Sturmian bounds for Li₂He₂H₄¹³⁺ as a piece of the face-centred cubic lattice

Nuclei 1–8, of charges 1, 1, 2, 1, 3, 2, 3, 1, are fixed at (0,0,0), (0,0,2), (0,1,1), (0,2,2), (1,1,0), (1,1,2), (2,1,1) and (2,2,2), in units of 0.6/√2. An electron in ℝ³, at distances r₁, …, r₈ from them, has H = −½Δ − 1/r₁ − 1/r₂ − 2/r₃ − 1/r₄ − 3/r₅ − 2/r₆ − 3/r₇ − 1/r₈ in atomic units. We enclose its ground energy E.

Bounds are rounded outwards (lower ones down, upper ones up), and the ratios Mv/v up for E's lower bound and down for its upper one. Gaps and percentages of −E come from the printed bounds.

The point group C₂ makes the sites within {1,8}, {2,4}, {3,6} and {5,7} equivalent. The table gives the distances Rᵢⱼ, the potential of the other charges Zⱼ, and ⟨H⟩ (rounded up) in each nucleus's own 1s orbital. Distances, overlaps and matrices are shown rounded, but used unrounded.
site | to 1 | to 2 | to 3 | to 4 | to 5 | to 6 | to 7 | to 8 | Σ Zⱼ/Rᵢⱼ | 1s energy
1 | 0 | 0.849 | 0.6 | 1.2 | 0.6 | 1.04 | 1.04 | 1.47 | 15.8 | −10.4
2 | 0.849 | 0 | 0.6 | 0.849 | 1.04 | 0.6 | 1.04 | 1.2 | 15.6 | −10.4
3 | 0.6 | 0.6 | 0 | 0.6 | 0.6 | 0.6 | 0.849 | 1.04 | 17.8 | −16.8
5 | 0.6 | 1.04 | 0.6 | 1.04 | 0 | 0.849 | 0.6 | 1.04 | 15.2 | −18.9
Site 5 gives E ≤ −18.9, and merging all 14 units of charge gives E ≥ −98.

In the inner product of −½Δ + k²/2, k/rᵢ = Σₙ Pᵢₙ/n, where Pᵢₙ projects on the n² Sturmians of shell n about site i (hydrogen orbitals, all with exponent k). So H ≥ −k²/2 exactly when K = Σ ZᵢPᵢₙ/n is at most k (Birman–Schwinger). Past shell N, replacing 1/n by 1/(N+1) raises K and gives a lower bound on E, while replacing it by 0 gives an upper bound. As Σₙ Pᵢₙ = 1, either leaves a finite matrix.

For N = 1, K ≤ 7 + ½Σ ZᵢPᵢ₁, and that sum's nonzero eigenvalues are those of Mᵢⱼ = S(Rᵢⱼ)Zⱼ, with the overlap S(R) = (1+kR)e^(−kR). For a positive v, the top one lies between the least and greatest (Mv)ᵢ/vᵢ (Collatz–Wielandt). At k = 8.7, S(0.6) = 0.034, S(0.849) = 0.0052, S(1.04) = 0.0012 and the rest are under 0.0005. Here are M, with its columns summed over equivalent sites, and a v:
M | 1,8 | 2,4 | 3,6 | 5,7 | v | Mv/v
1 | 1.000 | 0.006 | 0.070 | 0.104 | 1 | 1.180
2 | 0.006 | 1.005 | 0.135 | 0.007 | 1 | 1.153
3 | 0.035 | 0.067 | 2.067 | 0.117 | 1 | 2.286
5 | 0.035 | 0.002 | 0.078 | 3.101 | 1 | 3.216
So K ≤ 7 + 3.216/2 ≤ 8.7, and E ≥ −37.845.
For the upper bound, K ≥ Σ ZᵢPᵢ₁. At k = 4.4, S(0.6) = 0.260, S(0.849) = 0.113, S(1.04) = 0.058, S(1.2) = 0.032 and S(1.47) = 0.012. Here are M, with its columns summed over equivalent sites, and a v:
M | 1,8 | 2,4 | 3,6 | 5,7 | v | Mv/v
1 | 1.012 | 0.145 | 0.635 | 0.952 | 2 | 6.075
2 | 0.145 | 1.113 | 1.039 | 0.345 | 2 | 5.064
3 | 0.317 | 0.520 | 2.520 | 1.119 | 5 | 4.420
5 | 0.317 | 0.115 | 0.746 | 3.779 | 7 | 4.435
So K reaches 4.420 ≥ 4.4, and E ≤ −9.68.

More shells, with k tuned, give these bounds in interval arithmetic. Only functions invariant under C₂ are needed, as the ground state is positive.
N | functions | tail 14/(N+1) | lower | upper | gap/(−E) | time
1 | 4 | 7 | −36.7 | −9.8 | 123% | 20 ms
2 | 20 | 14/3 | −24.8 | −15.4 | 43% | 20 ms
3 | 56 | 7/2 | −22.6 | −19.5 | 14% | 20 ms
4 | 120 | 14/5 | −22.11 | −21.23 | 4.0% | 30 ms
6 | 364 | 2 | −21.95 | −21.75 | 0.92% | 80 ms
8 | 816 | 14/9 | −21.909 | −21.821 | 0.40% | 0.5 s
10 | 1540 | 14/11 | −21.894 | −21.845 | 0.22% | 2.2 s
From N = 6 to 10 the gap falls like N^−2.8. The upper bound passes site 5's −18.9 by N = 3. An uncertified Ritz calculation in 416 Gaussians gives −21.876.

A cut only misprices the weight beyond it. Here, uncertified, are the N = 10 trial state's weights ⟨Pᵢₙ⟩ in percent, the Gaussians' ⟨1/rᵢ⟩ = −∂E/∂Zᵢ, and the same derivative of the N = 2 lower bound.
site | n=1 | 2 | 3 | 4 | 5 | 6 | n>6 | ⟨1/rᵢ⟩ | at N=2
1 | 2.7 | 16.0 | 35.1 | 29.7 | 10.3 | 2.6 | 3.6 | 1.36 | 2.00
2 | 2.0 | 12.5 | 31.3 | 32.4 | 13.7 | 3.2 | 4.9 | 1.27 | 1.92
3 | 16.6 | 33.8 | 32.2 | 12.0 | 2.3 | 1.1 | 2.0 | 1.99 | 2.27
5 | 28.7 | 34.8 | 25.9 | 8.0 | 1.2 | 0.5 | 0.9 | 2.38 | 3.77
So ⟨−½Δ⟩ ≈ −21.88 + 2×1.36 + 2×1.27 + 4×1.99 + 6×2.38 ≈ 5.6. Cutting only some sites from 8 shells to 2 drops the lower bound from −21.91 to −22.51 for {2,4} (2.7% of −E), −22.37 for {1,8} (2.1%), −22.36 for {3,6} (2.1%) and −22.29 for {5,7} (1.7%).

Taking one nucleus away, with the others fixed, releases its repulsion less the rise in E:
removed | N | new E | repulsion lost | net energy released
1 | 7 | [−20.61, −20.49] | [15.836, 15.837] | [14.43, 14.61]
2 | 7 | [−20.69, −20.57] | [15.630, 15.631] | [14.30, 14.48]
3 | 7 | [−18.44, −18.30] | [35.662, 35.663] | [32.06, 32.26]
5 | 7 | [−16.405, −16.324] | [45.731, 45.732] | [40.16, 40.30]
Losing nucleus 5 provably releases most among these.